Cutting a 12-site piece of the triangular lattice into fragments: lower bounds in the Hubbard model

The sites, with one orbital each, lie on a triangular grid:

   1           2   3
 4   5   6       7
       8   9  10  11
        12

The 17 nearest-neighbour bonds are 2–3, 4–5–6, 8–9–10–11, 1–4, 1–5, 2–7, 3–7, 5–8, 6–8, 6–9, 7–10, 7–11, 8–12 and 9–12. The Hamiltonian is H = −Σ tᵢⱼhᵢⱼ + U Σ nᵢ↑nᵢ↓, where hᵢⱼ = Σσ (c†ᵢσ cⱼσ + h.c.) hops along a bond. The hopping tᵢⱼ is −0.5 on 7–11, and −1 on the other bonds, with U = 12.

We bound E₀, the lowest energy of this finite lattice model with six electrons, using interacting pieces of at most five sites.

Bounds are rounded outwards (lower ones down, upper ones up, after a tiny safety margin that can shift even round values), unless marked “about”. Gaps and percentages come from the printed numbers.

From above, the best determinant found, with Sᶻ = 3, gives −8.158 and a Lanczos vector of spin 0 over 48,400 determinants gives E₀ ≤ −8.219, with a hopping energy of −8.32. For a lower bound, put xᵢ = nᵢ − 1 and qᵢ = xᵢ²/2. Since Σxᵢ = −6, the on-site terms equal 12Σqᵢ − 36, and any multiple μ(Σxᵢ + 6) can be subtracted. If H is cut into pieces, E₀ is at least the sum of their lowest eigenvalues, each taken over all electron numbers N and spins S (Anderson's bound).

Start with the bonds. Each term is shared equally among those of the 17 pieces that contain it. Here μ = −6. Like pieces share a row.

piece | how many | N, S | energy ≥
h₁₄ + 6(q₁ + q₄) + 3(x₁ + x₄) | 2 | 1, 1/2 | −1.00001
h₁₅ + 6q₁ + 3q₅ + 3x₁ + (3/2)x₅ | 6 | 1, 1/2 | −1.00001
h₅₆ + 3q₅ + 4q₆ + (3/2)x₅ + 2x₆ | 5 | 1, 1/2 | −1.00001
h₅₈ + 3(q₅ + q₈) + (3/2)(x₅ + x₈) | 2 | 1, 1/2 or 2, 0 | −1.00001
(1/2)h₇,₁₁ + 3q₇ + 6q₁₁ + (3/2)x₇ + 3x₁₁ | 1 | 1, 1/2 | −0.50001
h₁₀,₁₁ + 4q₁₀ + 6q₁₁ + 2x₁₀ + 3x₁₁ | 1 | 1, 1/2 | −1.00001

So E₀ ≥ −2×1.00001 − 6×1.00001 − 5×1.00001 − 2×1.00001 − 0.50001 − 1.00001 = −16.50017.

The next table tunes the shares, then adds a free-electron piece that spans the whole graph (its minimum is −Σ|one-electron levels|), and then lets overlapping pieces trade terms Sᵢ·Sⱼ, xᵢxⱼ and longer hops that cancel in the sum. Each entry has its own tuned μ. A piece that lies inside a larger one is dropped. A linking piece is a bond that those rings miss, with its neighbours if that makes at most six.

pieces | how many | sites in each | equal | tuned | free piece | trades | gap/hopping energy | seconds
bonds | 17 | 2 | −16.501 | −16.501 | −9.541 | −9.541 | 16% | 3.3
stars (a site and its neighbours) | 5 | 4–5 | −9.063 | −8.563 | −8.563 | −8.551 | 4.0% | 5.2
connected triples | 24 | 3 | −12.846 | −9.421 | −9.307 | −8.887 | 8.0% | 9.3
triangles with linking pieces | 7 | 2–3 | −9.979 | −9.703 | −9.460 | −9.450 | 15% | 1.6
connected sets of four | 33 | 4 | −12.054 | −8.740 | −8.740 | −8.592 | 4.5% | 29
fused triangles (joined in pairs where they share a bond) with linking pieces | 6 | 2–4 | −9.944 | −9.194 | −9.161 | −9.124 | 11% | 1.8

For the stars, the three steps remove 59%, 0% and 1% of the equal shares' gap. Without the free piece, the tuned bonds do worse than simply dropping U, which gives about −10.32.

Here is a whole certificate on the stars, with the shares from the column “tuned” rounded. Here μ = −6.87, which leaves a constant of 5.22. A piece's slack is its mean in the trial state less its bound.

piece | copies | N, S | energy ≥ | slack
h₁₄ + h₁₅ + h₄₅ + 0.22h₅₆ + 0.34h₅₈ + 0.04h₆₈ + 12(q₁ + q₄) + 4.66q₅ + 0.11q₆ + 4.11q₈ + 6.87(x₁ + x₄) + 2.99x₅ + 0.13x₆ + 2.01x₈ | 1 | 3, 3/2 | −3.069 | 0.059
h₂₃ + h₂₇ + h₃₇ + 0.3h₇,₁₀ + 0.08h₇,₁₁ + 0.13h₁₀,₁₁ + 12(q₂ + q₃) + 5.82q₇ + 1.76q₁₀ + 6.12q₁₁ + 6.87(x₂ + x₃) + 3.55x₇ + 0.9x₁₀ + 3.2x₁₁ | 1 | 2, 1 | −3.100 | 0.023
0.78h₅₆ + 0.66(h₅₈ + h₆₉) + 0.85h₆₈ + 0.71h₈₉ + 0.69h₈,₁₂ + 0.61h₉,₁₂ + 7.34q₅ + 8.2q₆ + 4.49q₈ + 4.36q₉ + 6.6q₁₂ + 3.88x₅ + 4.83x₆ + 2.97x₈ + 2.54x₉ + 3.85x₁₂ | 1 | 2, 1 | −3.654 | 0.106
0.11h₆₈ + 0.34h₆₉ + 0.29h₈₉ + 0.31h₈,₁₂ + 0.37h₉,₁₀ + 0.39h₉,₁₂ + 3.69q₆ + 3.4q₈ + 4.39q₉ + 2.15q₁₀ + 5.4q₁₂ + 1.91x₆ + 1.89x₈ + 2.58x₉ + 1.15x₁₀ + 3.02x₁₂ | 1 | 3, 1/2 | −1.511 | 0.075
0.7h₇,₁₀ + 0.42h₇,₁₁ + 0.63h₉,₁₀ + 0.87h₁₀,₁₁ + 6.18q₇ + 3.25q₉ + 8.09q₁₀ + 5.88q₁₁ + 3.32x₇ + 1.75x₉ + 4.82x₁₀ + 3.67x₁₁ | 1 | 2, 1 | −2.461 | 0.093

So E₀ ≥ 5.22 − 3.069 − 3.100 − 3.654 − 1.511 − 2.461 = −8.575. The slacks add up to 0.356, which is this certificate's gap, and 30% of that lies in the piece on {5, 6, 8, 9, 12}. The best entry in the table of all the cuts gives −8.551 ≤ E₀ ≤ −8.219.